H₈⁷⁺ as a cube: a lower bound from the local energy, built term by term

An electron moves around these fixed nuclei, with positions (x, y, z) in bohr:
  1: charge 1 at (0.7, 0.7, 0.7)
  2: charge 1 at (−0.7, 0.7, 0.7)
  3: charge 1 at (−0.7, −0.7, 0.7)
  4: charge 1 at (0.7, −0.7, 0.7)
  5: charge 1 at (0.7, 0.7, −0.7)
  6: charge 1 at (−0.7, 0.7, −0.7)
  7: charge 1 at (−0.7, −0.7, −0.7)
  8: charge 1 at (0.7, −0.7, −0.7)
E is the ground-state energy. In atomic units, without the constant repulsion between the nuclei, H = −∇²/2 + V, where V is the sum over the nuclei of −(charge)/(distance from the nucleus). Write Δ for ∇².
A variational calculation with many Gaussians gives E ≈ −5.3569 (computed). The task is to prove a lower bound without a basis set.

Terms that are alike share a coefficient, and are written as sums:
  Σ is over all the nuclei
  Σ_K is over the pairs (1, 2), (1, 4), (1, 5), (2, 3), (2, 6), (3, 4), (3, 7), (4, 8), (5, 6), (5, 8), (6, 7) and (7, 8), 1.4 apart
  Σ_L is over the pairs (1, 3), (1, 6), (1, 8), (2, 4), (2, 5), (2, 7), (3, 6), (3, 8), (4, 5), (4, 7), (5, 7) and (6, 8), 2.0 apart
  Σ_M is over the pairs (1, 7), (2, 8), (3, 5) and (4, 6), 2.4 apart
  Σ_T is over the triples (1, 2, 3), (1, 2, 6), (1, 4, 3), (1, 4, 8), (1, 5, 6), (1, 5, 8), (2, 1, 4), (2, 1, 5), (2, 3, 4), (2, 3, 7), (2, 6, 5), (2, 6, 7), (3, 2, 6), (3, 4, 8), (3, 7, 6), (3, 7, 8), (4, 1, 5), (4, 3, 7), (4, 8, 5), (4, 8, 7), (5, 6, 7), (5, 8, 7), (6, 5, 8) and (6, 7, 8)
  Σ_U is over the triples (1, 3, 6), (1, 3, 8), (1, 6, 8), (2, 4, 5), (2, 4, 7), (2, 5, 7), (3, 6, 8) and (4, 5, 7)
Inside a sum, a, b and d are the electron's distances from the first, second and third nucleus. So |∇a| = 1 and Δa = 2/a, and c = ∇a·∇b is the cosine of the angle between the directions to the two nuclei. Also r² = x² + y² + z².

The local energy of φ = exp(−S) is
  W = Hφ/φ = V + ΔS/2 − |∇S|²/2.
For any state ψ, integration by parts gives ⟨ψ|H − W|ψ⟩ = ∫|∇ψ − ψ∇φ/φ|²/2 ≥ 0, so E ≥ inf W (Barta's inequality). Here S must be finite inside the region. It may have cusps, but no kink across a surface, which would add a delta function to W. W is concave in the coefficients of S, so optimizing them is a convex problem with one constraint for each configuration, and only a few constraints are active. Adding a multiple of f to S changes W at the rate Δf/2 − ∇S·∇f. It can raise the best bound by at most its coefficient times the sum of these rates, weighted by the active constraints' Lagrange multipliers. Limits are for ε → 0⁺. Where W diverges, the constraint is that its leading coefficient is not negative, and the rates are those of that coefficient. The rates use the printed coefficients. Multipliers and optimized values are only computed. The multipliers add up to 1, apart from those where W diverges, and negligible ones are left out. “Proved” means that W ≥ the bound was verified for all configurations by interval arithmetic on boxes, with 1/r as a coordinate far away, and with each pole bounded through its coefficient. Proved bounds are rounded down, and the gaps and their percentages come from the bounds and E as printed.

Start with S = α Σ(a), a product of orbitals on all the nuclei. W's poles at the nuclei must not be negative, so α ≥ 1. But far away all the ∇a are parallel, so |∇S|² tends to at least 64, and the best bound is only −32. S needs each cusp only near its own nucleus.

Each new term comes from a scan of simple ones, with additive constants sized from the variational calculation. Every candidate in turn is added, with all the coefficients roughly optimized, and one is picked by how close its bound comes to the computed E, with a penalty for a long formula. The other candidates shown are sampled afterwards, favouring those that gain, but leaving out any that beat it or nearly tie. Pairs of the candidates shown are tried too, though some may be skipped. A pair is kept only if it looks clearly better than those tried that include the term picked and have no tiny coefficient. The search also tries dropping a term that it added earlier, or changing any additive constant in it. These tries are reported only when they are adopted.

Round 1. About 100 candidates are tried for a term βf, including these:
  f = Σ_M(ln(1 + ab)), Δf = Σ_M(2a/(b(1 + ab)) + 2b/(a(1 + ab)) + 2c/(1 + ab) − a²/(1 + ab)² − b²/(1 + ab)² − 2abc/(1 + ab)²).
  f = ln(Σ(exp(−1.2a))), for which, with m for the sum, ∇m = Σ((−1.2 exp(−1.2a))∇a), Δm = Σ((1.44 − 2.4/a) exp(−1.2a)) and Δf = Δm/m − |∇m|²/m².
  f = Σ_K((a − b)⁴), Δf = Σ_K(8(a − b)³/a − 8(a − b)³/b + 24(1 − c)(a − b)²).
  f = Σ_M(1/(a + b)), Δf = Σ_M(−2/(a(a + b)²) − 2/(b(a + b)²) + 4(1 + c)/(a + b)³).
  f = Σ_M(ab/(1 + a + b)), Δf = Σ_M(2a/(b(1 + a + b)) + 2b/(a(1 + a + b)) + 2c/(1 + a + b) − 2a(2 + c)/(1 + a + b)² − 2b(2 + c)/(1 + a + b)² + 4ab(1 + c)/(1 + a + b)³).
  f = Σ_M(ln(a² + b²)), Δf = Σ_M(12/(a² + b²) − 4a²/(a² + b²)² − 4b²/(a² + b²)² − 8abc/(a² + b²)²).
With all the coefficients optimized again:
  f | best β | bound
  Σ_M(ln(1 + ab)) | 0.70 | −5.93
  ln(Σ(exp(−1.2a))) | −1.5 | −5.51
  Σ_K((a − b)⁴) | −0.034 | −6.37
  Σ_M(1/(a + b)) | −10 | −11.71
  Σ_M(ab/(1 + a + b)) | 1.5 | −6.25
  Σ_M(ln(a² + b²)) | no gain (meaning under about 1% of what is left to gain)
Keep ln(Σ(exp(−1.2a))), so that S = α Σ(a) + β ln(Σ(exp(−1.2a))).
With β = −1.5 and α = 0.103, E ≥ −5.522 is proved, which leaves a gap of 0.17 to the computed E.
At the optimum, the active constraints are:
  (1) (0, 0, 0), 1.2 from nuclei 1, 2, 3, 4, 5, 6, 7 and 8: multiplier 0.57
  (2) (0.88, 0.88, 0.88), 0.31 from nucleus 1: multiplier 0.43

Round 2. About 80 candidates are tried for a term γf, including these:
  f = Σ_M((a − b)⁴), Δf = Σ_M(8(a − b)³/a − 8(a − b)³/b + 24(1 − c)(a − b)²).
  f = Σ_L((a − b)⁴), Δf = Σ_L(8(a − b)³/a − 8(a − b)³/b + 24(1 − c)(a − b)²).
  f = Σ_L(1/(1 + ab)), Δf = Σ_L(−2a/(b(1 + ab)²) − 2b/(a(1 + ab)²) − 2c/(1 + ab)² + 2a²/(1 + ab)³ + 2b²/(1 + ab)³ + 4abc/(1 + ab)³).
  f = Σ(√(1 + a²)), Δf = Σ(3/√(1 + a²) − a²/((1 + a²)√(1 + a²))).
Two more from the sample are left out, because their weighted sums of rates are unreliable.
With all the coefficients optimized again:
  f | rates at (1), (2) | weighted sum | best γ | bound
  Σ_M((a − b)⁴) | 0, −150 | −65 | −0.0022 | −5.432
  Σ_L((a − b)⁴) | 0, −190 | −82 | −0.0020 | −5.410
  Σ_L(1/(1 + ab)) | −1.7, 4.0 | 0.75 | 0.019 | −5.501
  Σ(√(1 + a²)) | 6.1, −7.3 | 0.34 | 0.19 | −5.474
Keep Σ_L((a − b)⁴), so that S = α Σ(a) + β ln(Σ(exp(−1.2a))) + γ Σ_L((a − b)⁴).
With γ = −0.002, β = −1.16 and α = 0.148, E ≥ −5.411 is proved, which leaves a gap of 0.054.
At the optimum, the active constraints are:
  (1) (0.89, 0.24, 0.24), 0.68 from nucleus 1: multiplier 0.85
  (2) (0.87, 0.87, 0.87), 0.29 from nucleus 1: multiplier 0.15

Round 3. About 80 candidates are tried for a term δf, including these:
  f = Σ_M(1/(a + b)).
  f = 1/(1 + r²), Δf = 8r²/(1 + r²)³ − 6/(1 + r²)².
  f = Σ_K((a − b)²/(a + b)²), Δf = Σ_K(4(a − b)/(a(a + b)²) − 4(a − b)/(b(a + b)²) + 4(1 − c)/(a + b)² − 4(a − b)²/(a(a + b)³) − 4(a − b)²/(b(a + b)³) + 12(1 + c)(a − b)²/(a + b)⁴).
  f = Σ(√(1 + a²)).
  f = Σ_M(1/(a² + b²)), Δf = Σ_M(−12/(a² + b²)² + 8a²/(a² + b²)³ + 8b²/(a² + b²)³ + 16abc/(a² + b²)³).
With all the coefficients optimized again:
  f | rates at (1), (2) | weighted sum | best δ | bound
  Σ_M(1/(a + b)) | 0.040, 0.84 | 0.16 | 0.13 | −5.394
  1/(1 + r²) | 0.26, 0.61 | 0.31 | 0.062 | −5.393
  Σ_K((a − b)²/(a + b)²) | 1.4, −0.10 | 1.2 | 0.011 | −5.398
  Σ(√(1 + a²)) | 1.5, −6.9 | 0.24 | 0.19 | −5.378
  Σ_M(1/(a² + b²)) | 0.21, 0.88 | 0.31 | 0.075 | −5.391
Keep Σ(√(1 + a²)), so that S = α Σ(a) + β ln(Σ(exp(−1.2a))) + γ Σ_L((a − b)⁴) + δ Σ(√(1 + a²)).
With δ = 0.19, γ = −0.0015, β = −1.44 and α = −0.0424, E ≥ −5.379 is proved, which leaves a gap of 0.022.
At the optimum, the active constraints are:
  (1) (0.43, 0.42, 0.43), 0.47 from nucleus 1: multiplier 0.45
  (2) (0.97, 0.97, 0.97), 0.47 from nucleus 1: multiplier 0.33
  (3) (0.5, 0.5, 0), 0.75 from nuclei 1 and 5: multiplier 0.22

Round 4. About 45 candidates are tried for a term ηf, including these:
  f = Σ_K((a − b)²/(a + b)²).
  f = ln(Σ(1/(0.5 + a)²)), for which, with m for the sum, ∇m = Σ((−2/(0.5 + a)³)∇a), Δm = Σ(6/(0.5 + a)⁴ − 4/(a(0.5 + a)³)) and Δf = Δm/m − |∇m|²/m².
  f = Σ_T(1/(a + b + d)).
  f = ln(Σ(1/(0.5 + a))), for which, with m for the sum, ∇m = Σ((−1/(0.5 + a)²)∇a), Δm = Σ(2/(0.5 + a)³ − 2/(a(0.5 + a)²)) and Δf = Δm/m − |∇m|²/m².
With all the coefficients optimized again:
  f | rates at (1), (2), (3) | weighted sum | best η | bound
  Σ_K((a − b)²/(a + b)²) | −0.71, 2.5, 1.8 | 0.90 | 0.0043 | −5.3744
  ln(Σ(1/(0.5 + a)²)) | −0.64, 1.7, −0.026 | 0.27 | 0.016 | −5.3741
  Σ_T(1/(a + b + d)) | −3.0, 4.1, −2.0 | −0.44 | −0.020 | −5.3715
  ln(Σ(1/(0.5 + a))) | −0.34, 0.74, −0.15 | 0.058 | 0.065 | −5.3751
Keep Σ_T(1/(a + b + d)), so that S = α Σ(a) + β ln(Σ(exp(−1.2a))) + γ Σ_L((a − b)⁴) + δ Σ(√(1 + a²)) + η Σ_T(1/(a + b + d)).
With η = −0.02, δ = 0.24, γ = −0.00157, β = −1.48 and α = −0.0962, E ≥ −5.3718 is proved, which leaves a gap of 0.015.
At the optimum, the active constraints are:
  (1) (0, 0, 0.95), 1.0 from nuclei 1, 2, 3 and 4: multiplier 0.57
  (2) (0.46, 0.46, 0.46), 0.42 from nucleus 1: multiplier 0.25
  (3) (1.15, 1.15, 1.15), 0.78 from nucleus 1: multiplier 0.12
  (4) (0.8, 0.8, 0.8), 0.17 from nucleus 1: multiplier 0.06

Round 5. About 30 candidates are tried for a term ζf, including these:
  f = Σ_M((a − b)⁴).
  f = Σ_M(ln(3 + (a − b)²)), Δf = Σ_M(4(a − b)/(a(3 + (a − b)²)) − 4(a − b)/(b(3 + (a − b)²)) + 4(1 − c)/(3 + (a − b)²) + 8(a − b)²(c − 1)/(3 + (a − b)²)²).
  f = Σ_U(abd/(a + b + d)³).
  f = Σ_K((a − b)⁴).
  f = Σ_M((a − b)²/(a + b)²), Δf = Σ_M(4(a − b)/(a(a + b)²) − 4(a − b)/(b(a + b)²) + 4(1 − c)/(a + b)² − 4(a − b)²/(a(a + b)³) − 4(a − b)²/(b(a + b)³) + 12(1 + c)(a − b)²/(a + b)⁴).
  f = Σ_K((a − b)²/(a + b)²).
With all the coefficients optimized again:
  f | rates at (1), (2), (3), (4) | weighted sum | best ζ | bound
  Σ_M((a − b)⁴) | 36, 27, −48, −300 | 3.5 | 0.0026 | −5.3667
  Σ_M(ln(3 + (a − b)²)) | −0.72, 0.48, −0.32, −2.4 | −0.47 | −0.027 | −5.3630
  Σ_U(abd/(a + b + d)³) | −0.063, 0.12, −0.091, 0.34 | 0.0036 | 0.30 | −5.3705
  Σ_K((a − b)⁴) | −2.7, 24, 5.9, −97 | −0.65 | −0.0038 | −5.3694
  Σ_M((a − b)²/(a + b)²) | 0.33, −0.94, 0.82, −2.8 | −0.12 | −0.068 | −5.3659
  Σ_K((a − b)²/(a + b)²) | 1.6, −2.2, 2.0, −11 | −0.058 | no gain
Keep Σ_M(ln(3 + (a − b)²)), so that S = α Σ(a) + β ln(Σ(exp(−1.2a))) + γ Σ_L((a − b)⁴) + δ Σ(√(1 + a²)) + η Σ_T(1/(a + b + d)) + ζ Σ_M(ln(3 + (a − b)²)).
With ζ = −0.027, η = −0.064, δ = 0.31, γ = −0.002, β = −1.453 and α = −0.16355, E ≥ −5.3632 is proved, which leaves a gap of 0.0063.
At the optimum, the active constraints are:
  (1) (0.2, 0.2, 1.3), 0.93 from nucleus 1: multiplier 0.41
  (2) (0.45, 0.45, 0.45), 0.43 from nucleus 1: multiplier 0.39
  (3) (0.84, 0.84, 0.84), 0.24 from nucleus 1: multiplier 0.09
  (4) (0, 0, 0), 1.2 from nuclei 1, 2, 3, 4, 5, 6, 7 and 8: multiplier 0.09
  (5) (1.1, 1.1, 1.1), 0.69 from nucleus 1: multiplier 0.02

Round 6. About 25 candidates are tried for a term κf, including these:
  f = Σ(1/(0.3 + a²)), Δf = Σ(8a²/(0.3 + a²)³ − 6/(0.3 + a²)²).
  f = 1/(1 + r²).
  f = Σ_T(abd/(a + b + d)³).
Two more from the sample are left out, because their weighted sums of rates are unreliable.
With all the coefficients optimized again:
  f | rates at (1), (2), (3), (4), (5) | weighted sum | best κ | bound
  Σ(1/(0.3 + a²)) | 4.7, −6.4, −6.3, 0.82, 7.2 | −0.92 | −0.0017 | −5.3619
  1/(1 + r²) | 0.54, −0.33, 0.64, −3, 0.44 | −0.11 | −0.030 | −5.3614
  Σ_T(abd/(a + b + d)³) | −0.156, 0.285, 0.349, −0.537, −0.272 | 0.025 | 0.032 | −5.3623
Keep 1/(1 + r²), so that S = α Σ(a) + β ln(Σ(exp(−1.2a))) + γ Σ_L((a − b)⁴) + δ Σ(√(1 + a²)) + η Σ_T(1/(a + b + d)) + ζ Σ_M(ln(3 + (a − b)²)) + κ/(1 + r²).
With κ = −0.03, ζ = −0.046, η = −0.09, δ = 0.379, γ = −0.00202, β = −1.508 and α = −0.2384, E ≥ −5.3616 is proved, which leaves a gap of 0.0047.

In all, S = −0.2384 Σ(a) − 1.508 ln(Σ(exp(−1.2a))) − 0.00202 Σ_L((a − b)⁴) + 0.379 Σ(√(1 + a²)) − 0.09 Σ_T(1/(a + b + d)) − 0.046 Σ_M(ln(3 + (a − b)²)) − 0.03/(1 + r²)
gives E ≥ −5.3616. The gap is 0.088% of the binding energy, −E.